The lowest band of a two-dimensional electron in a reversing magnetic field

H = −∂²/∂x² + (−i∂/∂y − A(x))² + V(x) acts in the continuum plane. The field B = A′ is 2 for x < 0, −2 for 0 < x < 1 and 1 for x > 1, and A(0) = 0. V is 0.5 for 0 < x < 1, and otherwise 0. Enclose E, the bottom of the spectrum.

Bounds are rounded outwards (lower ones down, upper ones up), and the least values of G and the parabolas' minima are rounded down. Gaps come from the printed numbers.

Here A = 2x, −2x and x − 3 in turn. For ψ = e^(iky)f(x), the potential for f is (A − k)² + V, with lowest level E(k). The commutator of the two velocities gives H ≥ B + V ≥ −1.5. Keeping some kinetic energy, H ≥ −0.7975∂²/∂x² + 0.45B + V, a potential with steps 0.9, −0.4 and 0.45 whose spectrum starts above 0.376.

From above, take f = 8 + 2x − x² on −2 < x < 4, and 0 elsewhere.
x | ∫f² | ∫f′² | ∫Af² | ∫A²f²
−2 to 0 | 272/5 | 104/3 | −928/15 | 11264/105
0 to 1 | 376/5 | 4/3 | −1171/15 | 11092/105
1 to 4 | 648/5 | 36 | −1377/10 | 6966/35
The best k is ⟨A⟩ ≈ −1.0711, with energy 0.2778 + 1.5893 − 1.1473 + 0.1451 (the last from V), so E ≤ 0.865.

At k = −1.1, for any continuous F, expanding ∫(f′ + Ff)² ≥ 0 bounds E(k) by the least of G = F′ − F² + (A + 1.1)² + V.
x | F | G | least
below −0.5 | 0.14 + 1.4x | 2.5904 + 4.008x + 2.04x² | 0.621
−0.5 to −0.25 | −0.1 + 0.92x | 2.12 + 4.584x + 3.1536x² | 0.616
−0.25 to 0 | −0.24 + 0.36x | 1.5124 + 4.5728x + 3.8704x² | 0.611
0 to 0.25 | −0.24 − 0.16x | 1.4924 − 4.4768x + 3.9744x² | 0.621
0.25 to 0.5 | −0.32 + 0.16x | 1.7676 − 4.2976x + 3.9744x² | 0.612
0.5 to 0.75 | −0.34 + 0.2x | 1.7944 − 4.264x + 3.96x² | 0.646
0.75 to 1 | −0.19 | 1.6739 − 4.4x + 4x² | 0.623
1 to 1.25 | −0.43 + 0.24x | 3.6651 − 3.5936x + 0.9424x² | 0.645
1.25 to 1.5 | −0.73 + 0.48x | 3.5571 − 3.0992x + 0.7696x² | 0.639
1.5 to 1.75 | −0.97 + 0.64x | 3.3091 − 2.5584x + 0.5904x² | 0.640
1.75 to 2 | −1.11 + 0.72x | 3.0979 − 2.2016x + 0.4816x² | 0.621
2 to 2.25 | −1.19 + 0.76x | 2.9539 − 1.9912x + 0.4224x² | 0.612
2.25 to 2.5 | −1.28 + 0.8x | 2.7716 − 1.752x + 0.36x² | 0.640
2.5 to 2.75 | −1.28 + 0.8x | 2.7716 − 1.752x + 0.36x² | 0.641
2.75 to 3 | −1.17 + 0.76x | 3.0011 − 2.0216x + 0.4224x² | 0.636
above 3 | −1.59 + 0.9x | 1.9819 − 0.938x + 0.19x² | 0.877
So E(−1.1) ≥ 0.611, against an uncertified estimate of 0.771.

Outside −6 ≤ k ≤ 4, |A − k| ≥ 4 for 0 ≤ x ≤ 1. Any zero of A − k then has 2.5 magnetic lengths of uniform field on each side. Cut out with Neumann ends, that oscillator starts above 0.98|B|, and the potential is higher everywhere else, so E(k) ≥ 0.98. In between, E(k) − k² is a minimum of functions linear in k, so it's concave and lies above its chords. Fine step potentials bound E(k) at each node:
k | E(k) ≥ | parabola below E back to the last node (rounded) | its minimum
−6 | 1.999 | – | –
−4.5 | 1.999 | k² + 10.5000k + 28.9990 | 1.436 at −5.25
−3 | 1.990 | k² + 7.4940k + 15.4720 | 1.431 at −3.75
−1.7 | 1.030 | k² + 3.9615k + 4.8746 | 0.951 at −1.98
−1.2 | 0.780 | k² + 2.4000k + 2.2200 | 0.780 at −1.2
−1 | 0.773 | k² + 2.1650k + 1.9380 | 0.766 at −1.08
−0.7 | 0.835 | k² + 1.9067k + 1.6797 | 0.770 at −0.95
−0.1 | 0.978 | k² + 1.0383k + 1.0718 | 0.802 at −0.52
0.4 | 0.998 | k² − 0.2600k + 0.9420 | 0.925 at 0.13
1 | 0.999 | k² − 1.3983k + 1.3973 | 0.908 at 0.70
1.7 | 0.999 | k² − 2.7000k + 2.6990 | 0.876 at 1.35
2.5 | 0.999 | k² − 4.2000k + 5.2490 | 0.839 at 2.10
3.2 | 0.999 | k² − 5.7000k + 8.9990 | 0.876 at 2.85
4 | 0.999 | k² − 7.2000k + 13.7990 | 0.839 at 3.60
The weakest stretch, −1.2 to −1, gives E ≥ 0.766.

Finite elements at k = −1.069 give E ≤ 0.77057. Adding nodes where the bound is weakest, with each E(k) bounded to five places:
nodes | weakest k | lower | gap/max abs(B) | seconds
2 | −0.95 | −24 | 12 | 0.9
4 | −3.38 | −4.9 | 2.8 | 1
7 | −0.06 | −0.12 | 0.45 | 2
11 | −0.66 | 0.66 | 0.055 | 4
16 | −1.10 | 0.77022 | 1.8e-4 | 5
17 | −1.07 | 0.77042 | 7.5e-5 | 5
With 17 nodes, the parabolas stay above the unrounded upper bound outside [−1.1, −1], so any minimizing k lies there.

At k = −1.069, ⟨x⟩ ≈ 1.32, ⟨(A − k)²⟩ ≈ 0.368 and E″ ≈ 1.1, and the regions hold 0.1179, 0.2369 and 0.6452 of the state (uncertified). The band dips at least 0.229 below the bulk Landau level 1.